The best order of 6 unequal inverse-square repellers in a quartic well

6 classical particles move on the x axis: 2 of kind A (charge q = 2, trap energy 0.5x⁴), 2 of kind B (charge q = 3, trap energy 0.75x⁴) and 2 of kind C (charge q = 9, trap energy 2.25x⁴). A pair at distance r adds qq′/r². Find the order in the ground state, and enclose its energy E₀.

Bounds, including the cost of other orders, are rounded outwards (lower ones down, upper ones up), and the closest rival's energy down and its slack up. Percentages come from the printed bounds.

In a fixed order each pair energy is convex in x′ − x, so it lies above its tangent at trial positions, a constant force 2qq′/r³. The particles then decouple. With G the net force on one from the others, minimizing qx⁴/4 − Gx gives E ≥ E_trial − Σ [qx⁴/4 − Gx + ¾(G⁴/q)^(1/3)] for that whole order. Take ACBBCA at −2.532, −1.471, −0.396, 0.396, 1.471, 2.532. For each later particle, a row gives the distance, the pair energy and the force on that particle.
A₁ | 1.061, 15.98975, 30.141 | 2.136, 1.31507, 1.231 | 2.928, 0.69986, 0.478 | 4.003, 1.12331, 0.561 | 5.064, 0.15598, 0.062
C₂ | 1.075, 23.36398, 43.468 | 1.867, 7.74596, 8.298 | 2.942, 9.35836, 6.362 | 4.003, 1.12331, 0.561
B₃ | 0.792, 14.34803, 36.232 | 1.867, 7.74596, 8.298 | 2.928, 0.69986, 0.478
B₄ | 1.075, 23.36398, 43.468 | 2.136, 1.31507, 1.231
C₅ | 1.061, 15.98975, 30.141
particle | G | qx³ | slack
A₁ | −32.473 | −32.465 | 7.46×10⁻⁷
C₂ | −28.548 | −28.647 | 8.41×10⁻⁵
B₃ | −0.309 | −0.186 | 0.00471
B₄ | 0.309 | 0.186 | 0.00471
C₅ | 28.548 | 28.647 | 8.41×10⁻⁵
A₆ | 32.473 | 32.465 | 7.46×10⁻⁷
The rows' pair energies sum to 19.28397 + 41.59161 + 22.79385 + 24.67905 + 15.98975, and the trap adds 62.20805. The minimum for ACBBCA is therefore in [186.5366, 186.5463].

trial for ACBBCA | lower | upper | gap/E₀
equal spacing 1 from −2.5, matched to the equilibrium | 60 | 191 | 70%
equilibrium rounded to 0.1 | 182.6 | 187.1 | 2.4%
equilibrium rounded to 0.01 | 183.6 | 186.6 | 1.6%
equilibrium rounded to 0.001 | 186.5366 | 186.5463 | 0.0052%

The closest rival, ABCBCA, taken at −2.605, −1.854, −0.784, 0.333, 1.442, 2.513, has the unbalanced forces −0.0135, −0.0037, −0.0595, 0.0803, 0.0392, −0.069, so it can't go below its energy less its slack, 187.243 − 0.004 = 187.239. Certifying all 48 orders (up to reflection) at their equilibria, in interval arithmetic, took 0.09 s. The table has the lowest 14 and the highest two.
rank | order | spacings | E, at least
1 | ACBBCA | 1.06, 1.07, 0.79, 1.07, 1.06 | 186.5462
2 | ABCBCA | 0.75, 1.07, 1.12, 1.11, 1.07 | 187.243
3 | ACBACB | 1.06, 1.07, 0.71, 0.98, 1.12 | 187.67
4 | ACABCB | 1.06, 0.97, 0.71, 1.08, 1.12 | 187.70
5 | AACBCB | 0.67, 0.98, 1.12, 1.11, 1.13 | 187.88
6 | ABCACB | 0.75, 1.07, 1.02, 1.02, 1.13 | 188.09
7 | ACBCAB | 1.07, 1.11, 1.11, 0.97, 0.72 | 188.55
8 | ACACBB | 1.07, 1.01, 1.02, 1.07, 0.81 | 188.71
9 | BCAACB | 1.12, 0.97, 0.64, 0.97, 1.12 | 188.89
10 | BACACB | 0.72, 0.97, 1.02, 1.02, 1.13 | 189.41
11 | ABCCBA | 0.76, 1.08, 1.50, 1.08, 0.76 | 189.72
12 | ABBCCA | 0.74, 0.77, 1.08, 1.47, 1.07 | 190.67
13 | AACCBB | 0.67, 0.98, 1.49, 1.08, 0.81 | 190.88
14 | ABCCAB | 0.75, 1.08, 1.49, 0.98, 0.73 | 190.97
47 | CAABBC | 0.92, 0.59, 0.65, 0.74, 1.02 | 201.46
48 | CBAABC | 1.01, 0.65, 0.58, 0.65, 1.01 | 201.96
The first equilibrium's energy is at most 186.5463. So 186.5462 ≤ E₀ ≤ 186.5463, and the ground state is ACBBCA. Any inequivalent order costs at least 0.69 more, about 0.37% of E₀.